A bulk donor with Weyl spin–orbit coupling, in a Zeeman field

In effective atomic units, H = ½p² + 0.6σ·p − 0.05σ_z − 1/r, with Pauli matrices σ. Enclose E, the lowest level with J_z = L_z + σ_z/2 = −3/2, in the 3D continuum.

Bounds, including intermediate ones, are rounded outwards (lower ones down, upper ones up). Gaps and percentages come from the printed numbers.

Without the attraction, H₀ has the lowest band ½p² − √((0.6p_x)² + (0.6p_y)² + (0.6p_z − 0.05)²). At its minimum the spin lies along the field, and the energy is E₀ = −0.6²/2 − 0.05 = −0.23.

Absorbing the coupling into a matrix gauge field costs at most (0.36 + 0.36 + 0.36)/2, so the diamagnetic inequality gives E ≥ −0.5 − 0.54 − 0.05 = −1.09. Giving 0.225p² to the attraction puts its lowest level in this sector, n = 2, at −0.125/0.45. Then the band of H₀ − 0.225p² starts at −0.6²/1.1 − 0.05 = −83/220. Together, E ≥ −0.6551. From above, the trial function r e^(−λr) with nℓ, m, spin = 2p, −1, ↓ has ⟨H⟩ = 0.5λ² − 0.5λ + 0.05, and λ = 0.5 gives E ≤ −0.075.

To prove E ≥ ε, show that H − ε has no negative eigenvalue. For a share t of the kinetic energy, write H − ε = [t(p² + λ²)/2 − 1/r] + W. The bracket is diagonal in the Sturmians, which are Coulomb functions with the common exponent λ and ⟨1/r⟩ = 1, here times i^ℓ. Its entries are tλn − 1, with n = radial nodes + ℓ + 1, so only the first few are negative. If W ≥ 0, then W ≥ WP(PWP)⁻¹PW for any projector P (Aronszajn), and with P on a few Sturmians that leaves a finite matrix. For one function φ, with w = ⟨s, Wφ⟩ on each Sturmian s, the determinant changes sign, so that one negative eigenvalue is lifted, if ⟨φ, Wφ⟩ + Σw²/(tλn − 1) < 0. Sturmians left out of a table have w = 0.

Take t = 0.41, λ = 1 and ε = −0.561. Then the band of H₀ − 0.205p² starts at −0.6²/1.18 − 0.05 ≥ −0.35509. That is at least ε + tλ²/2 = −0.356, so W ≥ 0. For the single Sturmian φ with nℓ, m, spin = 2p, −1, ↓,
  Wφ = [1.18/r + 0.061 + 0.6σ·p − 0.05σ_z]φ.
The table has each operator's element between s and φ at λ = 1. By scaling, w is their sum with the weights 0.061, 0.6 and −0.05, plus 1.18 for s = φ.
s (nℓ, m, spin) | overlap | σ·p | σ_z | w | tλn − 1 | w²/(tλn − 1)
2p, −1, ↓ | 2 | 0 | −2 | 1.402 | −0.18 | −10.92
3p, −1, ↓ | −1 | 0 | 1 | −0.1110 | 0.23 | 0.05357
3d, −1, ↓ | 0 | −1 | 0 | −0.6000 | 0.23 | 1.565
3d, −2, ↑ | 0 | 2 | 0 | 1.200 | 0.23 | 6.261
The last column and ⟨φ, Wφ⟩ = 1.402 add up to −1.6 < 0. That lifts the bracket's only negative entry, so E ≥ −0.561.

A mixture φ = Σ c·s does better, at t = 0.31, λ = 1.1 and ε = −0.516. Then the band of H₀ − 0.155p² starts at −0.6²/1.38 − 0.05 = −143/460. That covers ε + tλ²/2 = −0.32845. With ⟨X⟩ for ⟨s, Xφ⟩ at λ = 1.1,
  w = ⟨s, Wφ⟩ = 0.759·n·c − 0.089⟨1⟩ + 0.6⟨σ·p⟩ − 0.05⟨σ_z⟩.
s (nℓ, m, spin) | c | ⟨1⟩ | ⟨σ·p⟩ | ⟨σ_z⟩ | w | tλn − 1 | w²/(tλn − 1)
2p, −1, ↓ | 15 | 27.27 | −22.00 | −27.27 | 8.506 | −0.318 | −227.5
3p, −1, ↓ | 0 | −13.636 | 0 | 13.636 | 0.5318 | 0.023 | 12.30
3d, −1, ↓ | 4 | 10.91 | −15.00 | −10.91 | −0.3175 | 0.023 | 4.383
3d, −2, ↑ | −9 | −24.545 | 30.000 | −24.545 | 0.9188 | 0.023 | 36.70
4p, −1, ↓ | 0 | 0 | 6.957 | 0 | 4.174 | 0.364 | 47.86
4d, −1, ↓ | 0 | −4.454 | 0 | 4.454 | 0.1737 | 0.364 | 0.083
4d, −2, ↑ | 0 | 10.02 | 0 | 10.02 | −1.393 | 0.364 | 5.331
4f, −1, ↓ | 0 | 0 | 0.7746 | 0 | 0.4648 | 0.364 | 0.59
4f, −2, ↑ | 0 | 0 | −1.2247 | 0 | −0.7348 | 0.364 | 1.483
Here Σ cw = 118.1 and the last column sums to −118.8. Their total is negative, so E ≥ −0.516.

Now P takes all Sturmians with n ≤ N. The upper bound is Rayleigh–Ritz's in the same shells, with its own λ, and both are checked in interval arithmetic.
N | functions | λ | t | lower | upper | gap/binding | seconds, given λ
2 | 1 | 1 | 0.41 | −0.561 | −0.07 | 2.0 | 0.009
3 | 4 | 1 | 0.35 | −0.502 | −0.458 | 0.18 | 0.009
4 | 9 | 1 | 0.326 | −0.4811 | −0.4699 | 0.046 | 0.01
6 | 25 | 1 | 0.32 | −0.47479 | −0.47443 | 0.0015 | 0.01
8 | 49 | 1 | 0.319 | −0.4746027 | −0.4745934 | 3.8e-5 | 0.02
11 | 100 | 1 | 0.31 | −0.474598130 | −0.474598095 | 1.4e-7 | 0.02
The binding energy obeys 0.244598095 ≤ E₀ − E ≤ 0.244598130, and relative gaps use its lower end. The earlier lower bounds fall short of the best upper one by 252% (diamagnetic inequality), 74% (shared kinetic energy), 35% (one-function projection) and 17% (mixture).

Perturbation theory from −1/8 adds 0.05 at first order, and −0.9 (ℓ = 2) at second order. Its total, −0.975, is below the best lower bound by 205% of the binding energy.

Keeping only the lowest angular momenta, at N = 8 and the same λ, with t searched afresh:
max ℓ | its weight in ψ at N = 11 (uncertified) | lower | upper
1 | 0.5062 | −0.561 | −0.07
2 | 0.4786 | −0.4788 | −0.4717
3 | 0.0149 | −0.474643 | −0.474530
4 | 2.5e-4 | −0.4746030 | −0.4745926
5 | 2.9e-6 | −0.4746027 | −0.4745934

The best Ritz function's moments (uncertified), with the first trial's in brackets, are ⟨1/r⟩ ≈ 0.400 (0.250), ⟨r⟩ ≈ 2.99 (5.00), ⟨σ·p⟩ ≈ −0.929 (0) and ⟨σ_z⟩ ≈ −0.0775 (−1.00).

Other levels, bounded the same way:
sector | level | lower | upper | level − E ≥ | ≤
J_z = 1/2 | 1 | −0.92546 | −0.92543 | −0.45087 | −0.45083
J_z = −1/2 | 1 | −0.86484 | −0.86481 | −0.39025 | −0.39021
J_z = 3/2 | 1 | −0.50456 | −0.50455 | −0.02997 | −0.02995

Varying the Zeeman field:
Zeeman field | E₀ | binding at least | at most
0 | −0.18 | 0.30447 | 0.30448
0.025 | −0.205 | 0.27308 | 0.27309
0.05 | −0.23 | 0.24459 | 0.24460
0.1 | −0.28 | 0.19732 | 0.19733
0.2 | −0.38 | 0.13962 | 0.13963